Four spins coupled to three boson modes

X and Z are Pauli matrices, a string is a product of them, and a₁, a₂ and a₃ annihilate bosons. Enclose the lowest eigenvalue E₀ of
  (a) H = −3X₁ − X₂ − 4X₃ − 4X₄ + a₁†a₁ + (a₁ + a₁†)(Z₁ + Z₂ + Z₃ + 2Z₄) + 4a₂†a₂ + (a₂ + a₂†)(Z₁ + 2Z₃) + 4a₃†a₃ + (a₃ + a₃†)(−Z₁ − Z₃ + Z₄)
  (b) H = −X₁ − 2X₂ − X₃ − 3X₄ + a₁†a₁ + (a₁ + a₁†)(2Z₁ + Z₂ + 2Z₃ + Z₄) + 2a₂†a₂ + (a₂ + a₂†)(Z₁ − Z₃) + a₃†a₃ + (a₃ + a₃†)(−Z₁ − Z₃ + Z₄)
  (c) H = −2X₁ − 4X₂ − X₃ − 4X₄ + 2a₁†a₁ + (a₁ + a₁†)(2Z₁ + 2Z₂ + Z₃ + 2Z₄) + 4a₂†a₂ + (a₂ + a₂†)(Z₁ + Z₃) + 2a₃†a₃ + (a₃ + a₃†)(−Z₁ − Z₃ + 2Z₄)

Bounds are rounded outwards (lower ones down, upper ones up). Percentages come from the rounded numbers as printed.

(a) A mode of frequency ω that couples to a spin operator Q has ωa†a + (a + a†)Q = ω(a + Q/ω)†(a + Q/ω) − Q²/ω. The first term is nonnegative, and is dropped. Here Q²/ω is
  (Z₁ + Z₂ + Z₃ + 2Z₄)²/1 = 7 + 2Z₁Z₂ + 2Z₁Z₃ + 4Z₁Z₄ + 2Z₂Z₃ + 4Z₂Z₄ + 4Z₃Z₄, for a₁
  (Z₁ + 2Z₃)²/4 = 5/4 + Z₁Z₃, for a₂
  (−Z₁ − Z₃ + Z₄)²/4 = 3/4 + (1/2)Z₁Z₃ − (1/2)Z₁Z₄ − (1/2)Z₃Z₄, for a₃
so H ≥ −9 + K, with K = −3X₁ − X₂ − 4X₃ − 4X₄ − 2Z₁Z₂ − (7/2)Z₁Z₃ − (7/2)Z₁Z₄ − 2Z₂Z₃ − 4Z₂Z₄ − (7/2)Z₃Z₄. On any set of mutually anticommuting strings P, Σ⟨P⟩² ≤ 1, because the operator Σ⟨P⟩P has the mean Σ⟨P⟩² and squares to that same number. These inequalities can be added with weights. The weighted sets
  3 × {X₁, Z₁Z₂}
  4 × {X₁, Z₁Z₃}
  1 × {X₃, Z₁Z₃}
  3 × {X₃, Z₂Z₃}
  5 × {X₄, Z₁Z₄}
  2 × {X₂, Z₂Z₄}
  4 × {X₄, Z₂Z₄}
  5 × {X₃, Z₃Z₄}
add up to 7⟨X₁⟩² + 2⟨X₂⟩² + 9⟨X₃⟩² + 9⟨X₄⟩² + 3⟨Z₁Z₂⟩² + 5⟨Z₁Z₃⟩² + 5⟨Z₁Z₄⟩² + 3⟨Z₂Z₃⟩² + 6⟨Z₂Z₄⟩² + 5⟨Z₃Z₄⟩² ≤ 27. By Cauchy–Schwarz, with each squared coupling divided by its coefficient in that sum,
  ⟨K⟩² ≤ 27·(9/7 + 1/2 + 16/9 + 16/9 + 4/3 + (49/4)/5 + (49/4)/5 + 4/3 + 16/6 + (49/4)/5) = 68133/140,
so E₀ ≥ −31.0605.

For an upper bound, give the spins (⟨Z⟩, ⟨X⟩) = (−0.96, 0.28), (−1, 0), (−0.96, 0.28), (−0.96, 0.28), so that ⟨Q⟩ is −4.84 for a₁, −2.88 for a₂ and 0.96 for a₃. A coherent state with a = −⟨Q⟩/ω adds −⟨Q⟩²/ω, and ⟨H⟩ = −3·0.28 − 4·0.28 − 4·0.28 − 23.4256 − 0.25·8.2944 − 0.25·0.9216 = −28.8096.

Hence −31.0605 ≤ E₀ ≤ −28.8096, a gap of 7.8% of the trial energy's depth below the mean over all spin states with no bosons (at 0).

(b) Here Q²/ω is
  (2Z₁ + Z₂ + 2Z₃ + Z₄)²/1 = 10 + 4Z₁Z₂ + 8Z₁Z₃ + 4Z₁Z₄ + 4Z₂Z₃ + 2Z₂Z₄ + 4Z₃Z₄, for a₁
  (Z₁ − Z₃)²/2 = 1 − Z₁Z₃, for a₂
  (−Z₁ − Z₃ + Z₄)²/1 = 3 + 2Z₁Z₃ − 2Z₁Z₄ − 2Z₃Z₄, for a₃
so H ≥ −14 + K, with K = −X₁ − 2X₂ − X₃ − 3X₄ − 4Z₁Z₂ − 9Z₁Z₃ − 2Z₁Z₄ − 4Z₂Z₃ − 2Z₂Z₄ − 2Z₃Z₄. The weighted sets
  2 × {X₂, Z₁Z₂}
  2 × {X₁, Z₁Z₃}
  2 × {X₃, Z₁Z₃}
  2 × {X₂, Z₂Z₃}
  1 × {X₄, Z₁Z₄}
  1 × {X₄, Z₂Z₄}
  1 × {X₄, Z₃Z₄}
add up to 2⟨X₁⟩² + 4⟨X₂⟩² + 2⟨X₃⟩² + 3⟨X₄⟩² + 2⟨Z₁Z₂⟩² + 4⟨Z₁Z₃⟩² + ⟨Z₁Z₄⟩² + 2⟨Z₂Z₃⟩² + ⟨Z₂Z₄⟩² + ⟨Z₃Z₄⟩² ≤ 11. By Cauchy–Schwarz,
  ⟨K⟩² ≤ 11·(1/2 + 4/4 + 1/2 + 9/3 + 16/2 + 81/4 + 4 + 16/2 + 4 + 4) = 2343/4,
so E₀ ≥ −14 − √2343/2 ≥ −38.2023.

For an upper bound, give the spins (⟨Z⟩, ⟨X⟩) = (1, 0), (0.96, 0.28), (1, 0), (0.96, 0.28), so that ⟨Q⟩ is 5.92 for a₁, 0 for a₂ and −1.04 for a₃. Then ⟨H⟩ = −2·0.28 − 3·0.28 − 35.0464 − 1.0816 = −37.528.

Hence −38.2023 ≤ E₀ ≤ −37.528, a gap of 1.8% of the trial energy's depth below the mean over all spin states with no bosons (at 0).

(c) Here Q²/ω is
  (2Z₁ + 2Z₂ + Z₃ + 2Z₄)²/2 = 13/2 + 4Z₁Z₂ + 2Z₁Z₃ + 4Z₁Z₄ + 2Z₂Z₃ + 4Z₂Z₄ + 2Z₃Z₄, for a₁
  (Z₁ + Z₃)²/4 = 1/2 + (1/2)Z₁Z₃, for a₂
  (−Z₁ − Z₃ + 2Z₄)²/2 = 3 + Z₁Z₃ − 2Z₁Z₄ − 2Z₃Z₄, for a₃
so H ≥ −10 + K, with K = −2X₁ − 4X₂ − X₃ − 4X₄ − 4Z₁Z₂ − (7/2)Z₁Z₃ − 2Z₁Z₄ − 2Z₂Z₃ − 4Z₂Z₄. The weighted sets
  1 × {X₁, Z₁Z₂}
  5 × {X₂, Z₁Z₂}
  3 × {X₁, Z₁Z₃}
  2 × {X₃, Z₁Z₃}
  3 × {X₂, Z₂Z₃}
  3 × {X₄, Z₁Z₄}
  1 × {X₂, Z₂Z₄}
  5 × {X₄, Z₂Z₄}
add up to 4⟨X₁⟩² + 9⟨X₂⟩² + 2⟨X₃⟩² + 8⟨X₄⟩² + 6⟨Z₁Z₂⟩² + 5⟨Z₁Z₃⟩² + 3⟨Z₁Z₄⟩² + 3⟨Z₂Z₃⟩² + 6⟨Z₂Z₄⟩² ≤ 23. By Cauchy–Schwarz,
  ⟨K⟩² ≤ 23·(4/4 + 16/9 + 1/2 + 16/8 + 16/6 + (49/4)/5 + 4/3 + 4/3 + 16/6) = 65113/180,
so E₀ ≥ −29.0195.

For an upper bound, give the spins (⟨Z⟩, ⟨X⟩) = (1, 0), (0.96, 0.28), (1, 0), (0.96, 0.28), so that ⟨Q⟩ is 6.84 for a₁, 2 for a₂ and −0.08 for a₃. Then ⟨H⟩ = −4·0.28 − 4·0.28 − 0.5·46.7856 − 0.25·4 − 0.5·0.0064 = −26.636.

Hence −29.0195 ≤ E₀ ≤ −26.636, a gap of 8.9% of the trial energy's depth below the mean over all spin states with no bosons (at 0).